A particle in a polyiamond of 39 triangles

·· ▲A ▼B ·· ·· ·· ·· ·· ·· ··
·· ▼C ▲D ·· ▲E ·· ·· ·· ·· ··
▼F ▲G ▼H ▲I ▼J ▲K ▼L ▲M ▼N ··
▲O ▼P ▲Q ▼R ▲S ▼T ▲U ▼V ▲W ··
▼X ▲Y ▼Z ▲a ▼b ▲c ▼d ▲e ▼f ▲g
·· ▼h ·· ▼i ▲j ▼k ▲l ▼m ·· ··

These equilateral triangles of side 1 are joined along their common edges. Bound the lowest eigenvalue λ₁ of the continuum −∇² with hard walls. Which corners limit the accuracy?

Bounds are rounded outwards (lower ones down, upper ones up), and the tabulated levels μ are rounded down. Gaps come from the printed bounds.

The area is 39√3/4, so Faber–Krahn gives λ₁ ≥ 1.075. Along the three lattice directions, chord lengths ℓ are at most (6, 5, 4) in I, R, S, b and c; (5, 4, 4) in J, K, Q, T, U, Z, a and d; (6, 5, 3) in H. Each chord costs at least π²/ℓ², |∇ψ|² is 2/3 of the three squared derivatives' sum, and no triangle, listed or not, has a smaller Σ1/ℓ² than the first, so λ₁ ≥ (2π²/3)(1/36 + 1/25 + 1/16) ≥ 0.8571.

Crouzeix–Raviart functions are linear on each triangle and match only at edge midpoints. Their lowest level μ obeys μu = 16u − 4s, where s sums u over the other edges of an edge's two triangles. By Collatz–Wielandt, the largest s/u for any positive u on the 47 inner edges bounds μ from below:

edge | u | s | s/u ≤
AB | 1 | 3 | 3.000
AC | 3 | 1 + 8 = 9 | 3.000
CD | 8 | 3 + 23 = 26 | 3.250
DH | 23 | 8 + 32 + 44 = 84 | 3.653
EJ | 25 | 47 + 44 = 91 | 3.640
FG | 18 | 32 + 33 = 65 | 3.612
GH | 32 | 23 + 18 + 33 + 44 = 118 | 3.688
GP | 33 | 18 + 32 + 25 + 47 = 122 | 3.697
HI | 44 | 23 + 32 + 47 + 61 = 163 | 3.705
IJ | 47 | 25 + 44 + 61 + 44 = 174 | 3.703
IR | 61 | 44 + 47 + 63 + 72 = 226 | 3.705
JK | 44 | 25 + 47 + 33 + 57 = 162 | 3.682
KL | 33 | 44 + 57 + 21 = 122 | 3.697
KT | 57 | 44 + 33 + 71 + 63 = 211 | 3.702
LM | 21 | 33 + 14 + 30 = 77 | 3.667
MN | 14 | 21 + 30 = 51 | 3.643
MV | 30 | 21 + 14 + 48 + 26 = 109 | 3.634
OP | 25 | 33 + 12 + 47 = 92 | 3.680
OX | 12 | 25 + 18 = 43 | 3.584
PQ | 47 | 33 + 25 + 63 + 53 = 174 | 3.703
QR | 63 | 61 + 47 + 53 + 72 = 233 | 3.699
QZ | 53 | 47 + 63 + 37 + 49 = 196 | 3.699
RS | 72 | 61 + 63 + 71 + 71 = 266 | 3.695
ST | 71 | 57 + 72 + 71 + 63 = 263 | 3.705
Sb | 71 | 72 + 71 + 58 + 62 = 263 | 3.705
TU | 63 | 57 + 71 + 48 + 57 = 233 | 3.699
UV | 48 | 30 + 63 + 57 + 26 = 176 | 3.667
Ud | 57 | 63 + 48 + 56 + 44 = 211 | 3.702
VW | 26 | 30 + 48 + 18 = 96 | 3.693
Wf | 18 | 26 + 27 + 13 = 66 | 3.667
XY | 18 | 12 + 37 + 15 = 64 | 3.556
YZ | 37 | 53 + 18 + 15 + 49 = 135 | 3.649
Yh | 15 | 18 + 37 = 55 | 3.667
Za | 49 | 53 + 37 + 58 + 33 = 181 | 3.694
ab | 58 | 71 + 49 + 33 + 62 = 215 | 3.707
ai | 33 | 49 + 58 + 15 = 122 | 3.697
bc | 62 | 71 + 58 + 56 + 44 = 229 | 3.694
cd | 56 | 57 + 62 + 44 + 44 = 207 | 3.697
ck | 44 | 62 + 56 + 22 + 22 = 162 | 3.682
de | 44 | 57 + 56 + 27 + 23 = 163 | 3.705
ef | 27 | 18 + 44 + 23 + 13 = 98 | 3.630
em | 23 | 44 + 27 + 13 = 84 | 3.653
fg | 13 | 18 + 27 = 45 | 3.462
ij | 15 | 33 + 22 = 55 | 3.667
jk | 22 | 44 + 15 + 22 = 81 | 3.682
kl | 22 | 44 + 22 + 13 = 79 | 3.591
lm | 13 | 23 + 22 = 45 | 3.462

So μ ≥ 16 − 4×215/58 = 34/29, from ab. Liu's bound 1/λ₁ ≤ 1/μ + (0.1893h)² allows for what such functions miss on triangles of side h. With h = 1 it gives λ₁ ≥ 1.125. From above, take a continuous piecewise linear ψ with these values on the lattice with h = 1/2, where dots lie on the wall:

         ·   ·   ·
       ·   0   ·
     ·   0   ·       ·
       ·   0   ·   ·   ·
 ·   ·   ·   2   ·   3   ·   ·   ·   ·   ·
   ·   2   5   7   8   9   7   5   2   ·
     ·   6  10  13  14  14  11   7   ·
   ·   5  10  14  17  18  16  12   6   ·
 ·   3   7  11  15  18  18  15  10   4   ·
   ·   3   6  10  14  16  15  11   6   2   ·
     ·   2   ·   7  11  12  10   6   ·   ·   ·
       ·   ·   ·   4   6   6   4   ·
         ·       ·   ·   ·   ·   ·

With Σψ² = 5485 and Σψψ′ = 14958 over neighbouring pairs, λ₁ ≤ 32(16455 − 14958)/(16455 + 14958) ≤ 1.525. On finer meshes, the same two methods give:

h | edges | μ | lower | upper | gap/upper | time
1/2 | 211 | 1.3508 | 1.334 | 1.517 | 12% | 10 ms
1/4 | 890 | 1.394 | 1.389 | 1.456 | 4.6% | 20 ms
1/8 | 3652 | 1.41116 | 1.410 | 1.435 | 1.7% | 60 ms
1/16 | 14792 | 1.4178 | 1.4175 | 1.4273 | 0.69% | 0.9 s (also bounding λ₂ to λ₅)

The finest mesh also proves λ₂ ≥ ρ = 2.96. For a normalized trial state u of energy Λ < ρ and a field σ with div σ = −Λu, let η² = ∫|σ − ∇u|². Lehmann–Goerisch gives 1/λ₁ ≤ 1/Λ + ρη²/(Λ²(ρ − Λ)).

degree | triangles | η² | lower | upper Λ | gap/upper | time
2 | 156 | 0.018 | 1.401 | 1.436 | 2.4% | 10 ms
4 | 156 | 0.0045 | 1.4165 | 1.4252 | 0.61% | 20 ms
2 | 316, graded | 0.0025 | 1.4197 | 1.4246 | 0.34% | 20 ms
4 | 476, graded | 2.1×10⁻⁵ | 1.422340 | 1.4223813 | 0.0029% | 90 ms

At a corner of angle θ, ψ grows as r to the power 180°/θ. With degree 4 and no grading, the small triangles that touch singular corners hold these shares of η²:

corner shared by | angle | exponent | share
YZahi | 300° | 3/5 | 41.7%
DEHIJ | 300° | 3/5 | 34.7%
CDFGH | 300° | 3/5 | 8.5%
EJKL | 240° | 3/4 | 5.9%
MNVW | 240° | 3/4 | 3.3%
efgm | 240° | 3/4 | 2.8%
FGOP | 240° | 3/4 | 2.7%
the other six together | – | – | 0.1%

The rest of the mesh holds 0.3%.